The order of the low levels of BLiH⁷⁺ (line with spacings R and 3R/2, R = 0.8 bohr)

Two electrons move in the continuum around fixed nuclei: Li, B and H lie on a line in that order, with spacings R and 3R/2, where R = 0.8. In atomic units Ĥ = h₁ + h₂ + 1/r₁₂, with h = −∇²/2 − 3/r_Li − 5/r_B − 1/r_H. Energies omit the nuclear repulsion, 15/0.8 + 5/1.2 + 3/2 ≈ 24.417. The point group is C∞v, of whose rotations about the z axis only multiples of 45° are used to sort the states. Levels are numbered 1¹Σ⁺, 2¹Σ⁺, … in each sector. How much of their order can be proved?

Bounds are rounded outwards (lower ones down, upper ones up). Gaps come from the printed numbers.

The states of h below −1.96 are counted by the eigenvalues above 1 of its Birman–Schwinger kernel. Expanding that in 1950 Sturmians, with a bound on the rest, shows that eigenvalue number 31 is at most 0.966, so there are only 30: 10×σ + 6×π + 3×δ + φ. Gaussian orbitals |i⟩ approximate those, and 3×σ + 2×π more allow for correlation. Bounds on their residuals prove h ≥ Σ eᵢ|i⟩⟨i| − 1.96(1 − P), where P projects on all 37. These are the main ones used below, with their radius about the centre of charge, their mean inverse distance from each kind of centre (which shows where they sit) and their e:

orbital | √⟨r²⟩ | ⟨1/r_Li⟩ | ⟨1/r_B⟩ | ⟨1/r_H⟩ | e
1σ | 0.368 | 1.35 | 4.91 | 0.81 | −17.188
2σ | 0.764 | 3.24 | 1.60 | 0.56 | −10.500
1π | 0.881 | 1.14 | 1.46 | 0.68 | −6.858
3σ | 1.13 | 0.75 | 1.41 | 1.28 | −6.410
4σ | 1.2 | 1.18 | 1.09 | 0.84 | −4.963
5σ | 1.6 | 1.11 | 0.89 | 0.54 | −4.398
2π | 1.4 | 0.95 | 0.91 | 0.68 | −4.302
1δ | 1.5 | 0.74 | 0.81 | 0.55 | −3.789
3π | 1.9 | 0.63 | 0.77 | 0.54 | −3.526
6σ | 2.0 | 0.59 | 0.85 | 0.93 | −3.433

Without repulsion a configuration has its bare energy, the sum of its e. A state with an electron outside P is only known to lie above −17.188 − 1.96 = −19.148, a ceiling on every bound from these orbitals. Bazley's projection restores part of the repulsion: by Cauchy–Schwarz, 1/r₁₂ is at least the operator that is (Q r₁₂ Q)⁻¹ on a set Q of configurations and 0 elsewhere, so that replacement lowers every level. Here Q holds all 1369 products, and the true Ĥ in the same space gives upper bounds (36 s). Each gap is relative to the level's distance below the one-electron ion at −17.182.

level | leading configuration (uncertified) | its bare energy | lower | upper | gap
1¹Σ⁺ | (1σ)² 98% | −17.188 − 17.188 = −34.376 | −31.747 | −31.464 | 2.0%
1³Σ⁺ | 1σ 2σ over 99% | −17.188 − 10.500 = −27.688 | −26.455 | −26.426 | 0.31%
2¹Σ⁺ | 1σ 2σ 98% | −17.188 − 10.500 = −27.688 | −26.164 | −26.048 | 1.3%
1³Π | 1σ 1π 98% | −17.188 − 6.858 = −24.046 | −22.833 | −22.795 | 0.68%
1¹Π | 1σ 1π 97% | −17.188 − 6.858 = −24.046 | −22.698 | −22.614 | 1.5%
2³Σ⁺ | 1σ 3σ 98% | −17.188 − 6.410 = −23.598 | −22.555 | −22.529 | 0.49%
3¹Σ⁺ | 1σ 3σ 96% | −17.188 − 6.410 = −23.598 | −22.418 | −22.339 | 1.5%
3³Σ⁺ | 1σ 4σ 93% | −17.188 − 4.963 = −22.151 | −21.234 | −21.195 | 0.97%
4¹Σ⁺ | 1σ 4σ 87% | −17.188 − 4.963 = −22.151 | −21.217 | −21.167 | 1.3%
4³Σ⁺ | 1σ 5σ 92% | −17.188 − 4.398 = −21.586 | −20.844 | −20.809 | 0.96%
5¹Σ⁺ | 1σ 5σ 85% | −17.188 − 4.398 = −21.586 | −20.780 | −20.697 | 2.4%
2³Π | 1σ 2π 98% | −17.188 − 4.302 = −21.490 | −20.665 | −20.627 | 1.1%
2¹Π | 1σ 2π 97% | −17.188 − 4.302 = −21.490 | −20.653 | −20.608 | 1.3%
1³Δ | 1σ 1δ 97% | −17.188 − 3.789 = −20.977 | −20.258 | −20.201 | 1.9%
1¹Δ | 1σ 1δ 97% | −17.188 − 3.789 = −20.977 | −20.256 | −20.194 | 2.1%
3³Π | 1σ 3π 96% | −17.188 − 3.526 = −20.714 | −20.051 | −20.020 | 1.1%
3¹Π | 1σ 3π 92% | −17.188 − 3.526 = −20.714 | −20.008 | −19.954 | 1.9%
5³Σ⁺ | 1σ 6σ 93% | −17.188 − 3.433 = −20.621 | −19.960 | −19.928 | 1.2%

The same calculation puts every other level at −19.903 or above, so exactly 5·1 + 4·2 + 5·3 + 4·6 = 52 states lie lower, counting each level's spin and spatial degeneracy. The proved order is 1¹Σ⁺ < 1³Σ⁺ < 2¹Σ⁺ < 1³Π < 1¹Π < 2³Σ⁺ < 3¹Σ⁺ < {3³Σ⁺, 4¹Σ⁺} < 4³Σ⁺ < 5¹Σ⁺ < {2³Π, 2¹Π} < {1³Δ, 1¹Δ} < 3³Π < {3¹Π, 5³Σ⁺}, with overlapping enclosures in braces.

Separate Temple–Lehmann bounds with correlated Gaussians narrow 1¹Σ⁺ to [−31.4785498, −31.4785262], 1³Σ⁺ to [−26.4279646, −26.4278669], 2¹Σ⁺ to [−26.05692, −26.05656] and 1³Π to [−22.799788, −22.798985].

Where one configuration makes up at least half of both a triplet and a singlet of the same symmetry, the best of these enclosures test Hund's rule. The means are those of the pure configuration in each spin:

configuration | levels | ⟨r₁₂⟩ | ⟨1/r₁₂⟩ | singlet − triplet | lower level
1σ 2σ | 1³Σ⁺, 2¹Σ⁺ | 0.892, 0.800 | 1.27, 1.66 | [0.3709469, 0.3714046] | triplet
1σ 1π | 1³Π, 1¹Π | 0.920, 0.850 | 1.29, 1.53 | [0.100985, 0.185788] | triplet
1σ 3σ | 2³Σ⁺, 3¹Σ⁺ | 1.07, 1.04 | 1.10, 1.34 | [0.111, 0.216] | triplet
1σ 4σ | 3³Σ⁺, 4¹Σ⁺ | 1.17, 1.16 | 1.00, 1.08 | [−0.022, 0.067] | undecided
1σ 5σ | 4³Σ⁺, 5¹Σ⁺ | 1.58, 1.57 | 0.782, 0.890 | [0.029, 0.147] | triplet
1σ 2π | 2³Π, 2¹Π | 1.32, 1.32 | 0.889, 0.919 | [−0.026, 0.057] | undecided
1σ 1δ | 1³Δ, 1¹Δ | 1.45, 1.45 | 0.799, 0.809 | [−0.055, 0.064] | undecided
1σ 3π | 3³Π, 3¹Π | 1.80, 1.78 | 0.709, 0.785 | [0.012, 0.097] | triplet